Which solvable potential comes closest to the attractive Hellmann potential?

In the continuum in three dimensions, H = −½∇² + V(r) in atomic units, with V(r) = −(1 + 10e^(−0.2r))/r. With n radial nodes, bound the levels (n = 2, ℓ = 1), (n = 0, ℓ = 4), (n = 3, ℓ = 0) and (n = 0, ℓ = 6) by pointwise comparison with solvable potentials. Errors, in brackets, are relative to the binding energy.

Bounds are rounded outwards (lower ones down, upper ones up). Errors and the gap come from the printed numbers.

Let U be V plus the centrifugal term. If U − W ≥ c everywhere, min–max puts each level above c plus W's level, and U − W ≤ c puts it below. Each c is proved in interval arithmetic, for rounded parameters. Only some of the forms tried are listed. On each side the last is the best, leaving aside any that barely improves on a simpler one. Errors are measured from the middle of the node count's interval.

For n = 2, ℓ = 1, U = −(1 + 10e^(−0.2r))/r + 1/r², and a validated node count gives −2.14685 < E < −2.14684.
- The Kratzer form, W = ½[s(s − 1)/r² − b/r], has the level ½[−b²/(2n + 2s)²]. With s = 1.7 and b = 18.5: W = 0.595/r² − 9.25/r and U − W ≥ 0, tightest at r ≈ 0.47 and ∞. Adding ½[−(18.5/7.4)²] ≈ −3.125 gives E ≥ −3.13 (46%).
- The Eckart form, W = ½[s(s − 1)α²/sinh²(αr) − bα coth(αr)], has the level ½[−b²/(2n + 2s)² − α²(n + s)²] if b > 2α(n + s)². With α = 0.21, s = 2 and b = 22: W = 0.0441/sinh²(0.21r) − 2.31 coth(0.21r) and U − W ≥ 1.98214, tightest at r ≈ 1.9. Adding ½[−(22/8)² − 0.84²] ≈ −4.13405 gives E ≥ −2.1520 (0.24%).
- Coulomb, with s = 2 and b = 21.3: W = 1/r² − 10.65/r and U − W ≤ 1.4948, tightest at r ≈ 1.5. Adding ½[−(21.3/8)²] ≈ −3.5445 gives E ≤ −2.049 (4.6%).
- Eckart, with α = 0.16, s = 2 and b = 21.7: W = 0.0256/sinh²(0.16r) − 1.736 coth(0.16r) and U − W ≤ 1.775, tightest at r ≈ 1.4. Adding ½[−(21.7/8)² − 0.64²] ≈ −3.8836 gives E ≤ −2.108 (1.8%).
- From above, the search found no gain from moving s away from 2 in the Coulomb form.
The gap is 2.0%. This is how far the two best curves lie from U:
r | 0.27 | 1.2 | 2.2 | 2.9 | 3.7
probability inside r | 2% | 15% | 47% | 85% | 98%
Eckart, below | 0.0232 | 0.0037 | 0.0007 | 0.0069 | 0.0197
Eckart, above | 0.3501 | 0.0026 | 0.0148 | 0.0362 | 0.0595

For n = 0, ℓ = 4, U = −(1 + 10e^(−0.2r))/r + 10/r², and a validated node count gives −0.85690 < E < −0.85689.
- Eckart, with α = 0.19, s = 4.97 and b = 21.5: W = 0.356142745/sinh²(0.19r) − 2.0425 coth(0.19r) and U − W ≥ 1.9267, tightest at r ≈ 3.4. Adding ½[−(21.5/9.94)² − 0.9443²] ≈ −2.78509 gives E ≥ −0.8584 (0.18%).
- Coulomb, with s = 5 and b = 20.2: W = 10/r² − 10.1/r and U − W ≤ 1.2139, tightest at r ≈ 2.5. Adding ½[−(20.2/10)²] ≈ −2.0402 gives E ≤ −0.826 (3.6%).
- Eckart, with α = 0.17, s = 5.01 and b = 21.6: W = 0.290301945/sinh²(0.17r) − 1.836 coth(0.17r) and U − W ≤ 1.83873, tightest at r ≈ 2.2. Adding ½[−(21.6/10.02)² − 0.8517²] ≈ −2.68619 gives E ≤ −0.8474 (1.1%).

For n = 3, ℓ = 0, U = −(1 + 10e^(−0.2r))/r, and a validated node count gives −2.16049 < E < −2.16048.
- Kratzer, with s = 0.91 and b = 20.9: W = −0.04095/r² − 10.45/r and U − W ≥ 0, tightest at r ≈ 0.15 and ∞. Adding ½[−(20.9/7.82)²] ≈ −3.571 gives E ≥ −3.58 (66%).
- Eckart, with α = 0.21, s = 1 and b = 22: W = −2.31 coth(0.21r) and U − W ≥ 1.96788, tightest at r ≈ 1.8. Adding ½[−(22/8)² − 0.84²] ≈ −4.13405 gives E ≥ −2.1662 (0.26%).
- Coulomb, with s = 1 and b = 21.3: W = −10.65/r and U − W ≤ 1.495, tightest at r ≈ 1.5. Adding ½[−(21.3/8)²] ≈ −3.544 gives E ≤ −2.04 (5.6%).
- Eckart, with α = 0.16, s = 1 and b = 21.7: W = −1.736 coth(0.16r) and U − W ≤ 1.7665, tightest at r ≈ 1.4. Adding ½[−(21.7/8)² − 0.64²] ≈ −3.8836 gives E ≤ −2.117 (2.0%).

For n = 0, ℓ = 6, U = −(1 + 10e^(−0.2r))/r + 21/r², and a validated node count gives −0.02499 < E < −0.02498.
- Eckart, with α = 0.2, s = 7 and b = 22.1: W = 0.84/sinh²(0.2r) − 2.21 coth(0.2r) and U − W ≥ 2.19696, tightest at r ≈ 5.8. Adding ½[−(22.1/14)² − 1.4²] ≈ −2.22594 gives E ≥ −0.0290 (16%).
- The Pöschl–Teller form, W = ½[α²s(s − 1)/sinh²(αr) − α²b(b + 1) sech²(αr)], has the level ½[−α²(b − s − 2n)²] if b > s + 2n. With α = 0.24, s = 4.59 and b = 5.32: W = 0.47456928/sinh²(0.24r) − 0.96832512 sech²(0.24r) and U − W ≥ −0.01211, tightest at r ≈ 3.6, 7.8 and 41. Adding ½[−(0.24·0.73)²] ≈ −0.01535 gives E ≥ −0.0275 (10%).
- Coulomb, with s = 7 and b = 2.01: W = 21/r² − 1.005/r and U − W ≤ 0.0001, tightest at r ≈ 50. Adding ½[−(2.01/14)²] ≈ −0.01031 gives E ≤ −0.0102 (59%).
- Pöschl–Teller, with α = 0.26, s = 7 and b = 7.62: W = 1.4196/sinh²(0.26r) − 2.22013272 sech²(0.26r) and U − W ≤ 0.00006, tightest at r ≈ 6.1 and ∞. Adding ½[−(0.26·0.62)²] ≈ −0.01299 gives E ≤ −0.0129 (48%).
- Eckart, with α = 0.18, s = 7 and b = 20.8: W = 0.6804/sinh²(0.18r) − 1.872 coth(0.18r) and U − W ≤ 1.87406, tightest at r ≈ 7.1. Adding ½[−(20.8/14)² − 1.26²] ≈ −1.89747 gives E ≤ −0.0234 (6.3%).

By these comparisons, the step from (n = 3, ℓ = 0) up to (n = 2, ℓ = 1) is between −0.035 and 0.059, which leaves their order open.